The transverse-field Ising model on a polyhedron of 9 quadrilaterals, at Γ = 1.5

With Pauli matrices on 11 sites, H = C − Γ Σ Xᵢ and C = Σ J ZᵢZⱼ over 18 bonds:
J = −1 on the path 1–2–…–11, 1–4, 1–8, 2–9, 3–10, 4–7, 5–10, 6–11, 8–11
Bound the lowest energy E₀.

Bounds are rounded outwards (lower ones down, upper ones up), and the values g(b) are rounded down before they are summed. Errors come from the printed bounds.

C is least, −18, in 2 configurations, such as all up. So −18 − 11×1.5 = −34.5 ≤ E₀ ≤ −18. Give each site half of its bonds' energy, of size at most ½Σ|J|. Xᵢ anticommutes with that, so E₀ ≥ −8×√(1.5² + 1.5²) − 3×√(1.5² + 2²) ≥ −24.471.

No off-diagonal element is positive, so E₀ ≥ min Hψ/ψ over configurations, for any ψ > 0 (Barta). Take ψ = r^(C/2) with r = 0.751. If flipping site i raises C by 2bᵢ, then Hψ/ψ = Σ g(bᵢ) with g(b) = −b/2 − 1.5×0.751ᵇ, which is at least −2.478 at b = 4, −2.136 at 3, −1.847 at 2, −1.627 at 1, −1.5 at 0, −1.498 at −1, −1.66 at −2, −2.042 at −3, −2.716 at −4. The worst configuration at each value of C:
C | configurations | down spins of the worst | Hψ/ψ
−18 | 2 | {} | 3g(4) + 8g(3) ≥ −24.522
−12 | 16 | {2} | 3g(4) + 4g(3) + 3g(1) + g(−3) ≥ −22.901
−10 | 18 | {4} | 2g(4) + 4g(3) + 4g(1) + g(−4) ≥ −22.724
−8 | 48 | {1,4} | g(4) + 3g(3) + g(2) + 4g(1) + g(−1) + g(−2) ≥ −20.399
−6 | 150 | {1,3} | 5g(3) + 2g(2) + g(0) + g(−1) + 2g(−3) ≥ −21.456
−4 | 240 | {2,4} | 2g(4) + 2g(3) + 3g(1) + 2g(−1) + g(−3) + g(−4) ≥ −21.863
−2 | 342 | {4,8} | g(4) + 2g(3) + 4g(1) + 2g(−1) + 2g(−4) ≥ −21.686
0 | 416 | {1,3,9} | 4g(3) + 3g(0) + 4g(−3) ≥ −21.212
2 | 342 | {2,4,6} | 2g(4) + 2g(1) + 4g(−1) + 2g(−3) + g(−4) ≥ −21.002
4 | 240 | {2,4,8} | g(4) + g(3) + 2g(1) + 3g(−1) + 2g(−3) + 2g(−4) ≥ −21.878
6 | 150 | {4,8,10} | 2g(3) + 6g(−1) + 3g(−4) ≥ −21.408
8 | 48 | {2,3,4,6,8} | g(2) + g(1) + 4g(−1) + g(−2) + 3g(−3) + g(−4) ≥ −19.968
10 | 18 | {2,4,6,8} | g(4) + 4g(−1) + 4g(−3) + 2g(−4) ≥ −22.07
12 | 16 | {2,4,8,10} | g(3) + 3g(−1) + 4g(−3) + 3g(−4) ≥ −22.946
18 | 2 | {2,4,6,8,10} | 8g(−3) + 3g(−4) ≥ −24.484
So Barta's bound is E₀ ≥ −24.522.

The eigenvector certifies −21.93984 ≤ E₀ ≤ −21.93983. It has mean X ≈ 0.50, and weight ≈ 0.50 on the 2 minima of C. Optimized Barta and Rayleigh bounds, with sizes counted after symmetry, and errors from that upper end relative to the 3.93983 that it gains below −18:
  log ψ ∝ C (1 parameter): −24.510 (65%) and −21.388 (14%)
  a weight per bond (2 parameters): −24.460 (64%) and −21.397 (14%)
  + ZᵢZⱼ at distance 2 (7 parameters): −22.548 (15%) and −21.790 (3.8%)
  + all ZᵢZⱼ (10 parameters): −22.398 (12%) and −21.835 (2.7%)
  + any function of each bᵢ (14 parameters): −22.123 (4.6%) and −21.902 (0.96%)
Minimizing ⟨H⟩ subject only to ⟨O†O⟩ ≥ 0 needs no enumeration. It gives −22.399 (12%; 33 moments) with O spanned by 1 and single Paulis, −22.399 (12%; 60 moments) with bond ZZ too and −22.010 (1.8%; 334 moments, 0.3 s) with all bond strings.

The two simple lower bounds at other fields, each retuned:
Γ | anticommutation ≥ | r | Barta ≥ | E₀ ≤
0.25 | −18.22 | 0.47 | −18.25 | −18.10
1 | −21.14 | 0.682 | −21.19 | −19.72
3 | −37.65 | 0.853 | −37.67 | −34.70
10 | −111.49 | 0.9515 | −111.51 | −110.45